The quantum defect of the 1s ns series around a charge 8 with an inner particle of mass 9 and charge −1

In atomic units and in the continuum, with a fixed centre, H = p₁²/18 + p₂²/2 − 8/r₁ − 8/r₂ + 1/r₁₂. Write its levels with L = 0 and even parity as −288 + εₙ, for n = 1, 2, …, and bound εₙ.

Final and intermediate bounds are rounded outwards (lower ones down, upper ones up), with their coefficients rounded in the safe direction. Gaps come from the printed bounds.

1. Projection. Let P put particle 1 in e^(−72r), at −288. States orthogonal to P lie above −72 − 32 = −104 even without repulsion. As ⟨r₁²⟩ = 1/1728 ≤ 0.0241², Pr₁₂P ≤ √(r² + 0.0241²)P, with r = r₂. By Cauchy–Schwarz 1/r₁₂ ≥ P(Pr₁₂P)⁻¹P, so the εₙ lie above the s levels of V = −8/r + 1/√(r² + 0.0241²).

2. Tangents. With y = r/0.0241, the repulsion is 0.0241f(y)/r², where f = y²/√(1 + y²). Its slope y(y² + 2)/(1 + y²)^(3/2) rises until y = √2 and then stays above 1, so f lies above its tangents of slope at most 1, whose coefficients are rounded down here. Each gives a Coulomb potential with a 1/r² term, which is solved by lowering ℓ and n by some δ. The rows include the best of six tangents tried.
At y = 8/15, the line 0.836y − 0.196 gives V ≥ −7.164/r − 0.00473/r², δ = 0.5 − √(0.5² − 0.00946) ≤ 0.00956 and ε₁ ≥ −7.164²/(2·0.99044²) ≥ −26.160.
At y = 3/4, the line 0.984y − 0.288 gives V ≥ −7.016/r − 0.00695/r², δ = 0.5 − √(0.5² − 0.0139) ≤ 0.0141 and ε₁ ≥ −7.016²/(2·0.9859²) ≥ −25.322.
At y² = (√5 − 1)/2, the line y − 0.301 gives V ≥ −7/r − 0.00726/r², δ = 0.5 − √(0.5² − 0.01452) ≤ 0.0148 and ε₁ ≥ −7²/(2·0.9852²) ≥ −25.242.

3. Trial states. The cloud of e^(−72r) has the potential 1/r − (72 + 1/r)e^(−144r) < 1/r. So outer orbitals of charge 7 give εₙ ≤ −49/(2n²), by min–max. For e^(−7r) the exponential term takes off a further (7/79)³·(72 + 79) ≥ 0.10, so ε₁ ≤ −49/2 − 0.10 = −24.6.

Result: −25.242 ≤ ε₁ ≤ −24.6. Relative to the fully screened binding energy, 49/2, the gaps are 6.4% (slope 0.836), 2.9% (slope 0.984) and 2.6% (slope 1). Higher up, with the best of these lines each time:
−6.217 ≤ −7²/(2·1.9852²) ≤ ε₂ ≤ −49/8 = −6.125
−2.750 ≤ −7²/(2·2.9852²) ≤ ε₃ ≤ −49/18 ≤ −2.722
−0.9859 ≤ −7²/(2·4.9852²) ≤ ε₅ ≤ −49/50 = −0.98
−0.061341 ≤ −7²/(2·19.9852²) ≤ ε₂₀ ≤ −49/800 = −0.06125
Every member's quantum defect lies between 0 and 0.0148.